Inner projections for two electrons on a sphere, with screened Coulomb repulsion

Two electrons on the surface of a sphere in ℝ³ have H = −½(∇₁² + ∇₂²) + V, with V = 10/(r + r³) along the chord r, for unit radius. E is the lowest level of symmetry ¹Fᵉ, whose states are functions of r times (ζ₁z₂ − ζ₂z₁)(ζ₁² − ζ₂²), with ζ = x + iy.

Bounds are rounded outwards (lower ones down, upper ones up). Gaps come from the printed numbers.

Write the state as f(r) times the free state with orbital momenta 1 and 3. On f, H = 7 + K + V, and means ⟨…⟩ have the weight r⁵(4 − r²)² on [0, 2]. Here Krᵏ = ¼k(k + 10) rᵏ − k(k + 4) rᵏ⁻², so Kr = −5/r + (11/4)r and Kr² = −12 + 6r². Its levels are 0, 6, 14, … ⟨Krᵏ⟩ = 0 and ⟨r⟩ = 320/231 give ⟨r⁻¹⟩ = 16/21, ⟨r²⟩ = 2, ⟨r³⟩ = 1280/429, ⟨r⁴⟩ = 32/7, ⟨r⁵⟩ = 1024/143, ⟨r⁶⟩ = 80/7 and ⟨r⁷⟩ = 4096/221.

Schwarz's inequality gives V ≥ |g⟩⟨g|/⟨g²/V⟩ for any g. Choosing g = (K − ε)f makes this weaker repulsion solvable: it lifts as many of K's levels above ε as the quadratic form G = ⟨fg⟩ + ⟨g²/V⟩ has negative directions. Try f = 1 + 2r, with Kf = −10/r + (11/2)r and 1/V = (r + r³)/10:
⟨f²⟩ = ⟨1 + 4r + 4r²⟩ = 1 + 1280/231 + 8 = 3359/231
⟨f Kf⟩ = ⟨−10/r − 20 + (11/2)r + 11r²⟩ = −160/21 − 20 + 160/21 + 22 = 2
⟨(r + r³)f²⟩ = ⟨r + 4r² + 5r³ + 4r⁴ + 4r⁵⟩ = 320/231 + 8 + 6400/429 + 128/7 + 4096/143 = 71304/1001
⟨(r + r³)f Kf⟩ = ⟨−10 − 20r − (9/2)r² − 9r³ + (11/2)r⁴ + 11r⁵⟩ = 91151/3003
⟨(r + r³)(Kf)²⟩ = ⟨100/r − 10r − (319/4)r³ + (121/4)r⁵⟩ = 1600/21 − 3200/231 − 9280/39 + 2816/13 = 9472/231.
So G ≈ 6.1004 − 20.612ε + 7.1233ε², negative from 0.335 to 2.559. Hence E − 7 ≥ 2.558.

At ε = 2.584, one level must be lifted:
f = 1 + 9.8r + 0.84r²
g = −49/r − 12.664 + 1.6268r + 2.86944r²
⟨fg⟩ ≈ ⟨−49/r − 492.864 − 163.6404r + 8.17432r² + 29.48702r³ + 2.41033r⁴⟩ ≈ −641.538
⟨g²/V⟩ ≈ ⟨240.1/r + 124.1072 + 240.195r + 91.86633r² − 6.90802r³ − 31.30727r⁴ − 6.179701r⁵ + 0.933601r⁶ + 0.8233686r⁷⟩ ≈ 641.459.
G ≈ −0.079 < 0, so E − 7 ≥ 2.584. Bazley's projection on 1, 2, 4, 8 and 16 of K's eigenfunctions gives 2.288, 2.561, 2.58395, 2.584673 and 2.5847021.

Building f from the first n of 1, r, r², …, with Rayleigh–Ritz in the same, encloses E − 7. Gaps are relative to V's shift of this level, about 2.58.
n | lower | upper | gap | time
2 | 2.5829 | 2.5856 | 0.10% | 30 ms
3 | 2.58428 | 2.58481 | 0.021% | 10 ms
4 | 2.584678 | 2.584708 | 0.0012% | 20 ms
6 | 2.58470331 | 2.58470348 | 6.6×10⁻⁶% | 20 ms
8 | 2.58470345877 | 2.58470345959 | 3.2×10⁻⁸% | 30 ms
So 9.58470345877 ≤ E ≤ 9.58470345959.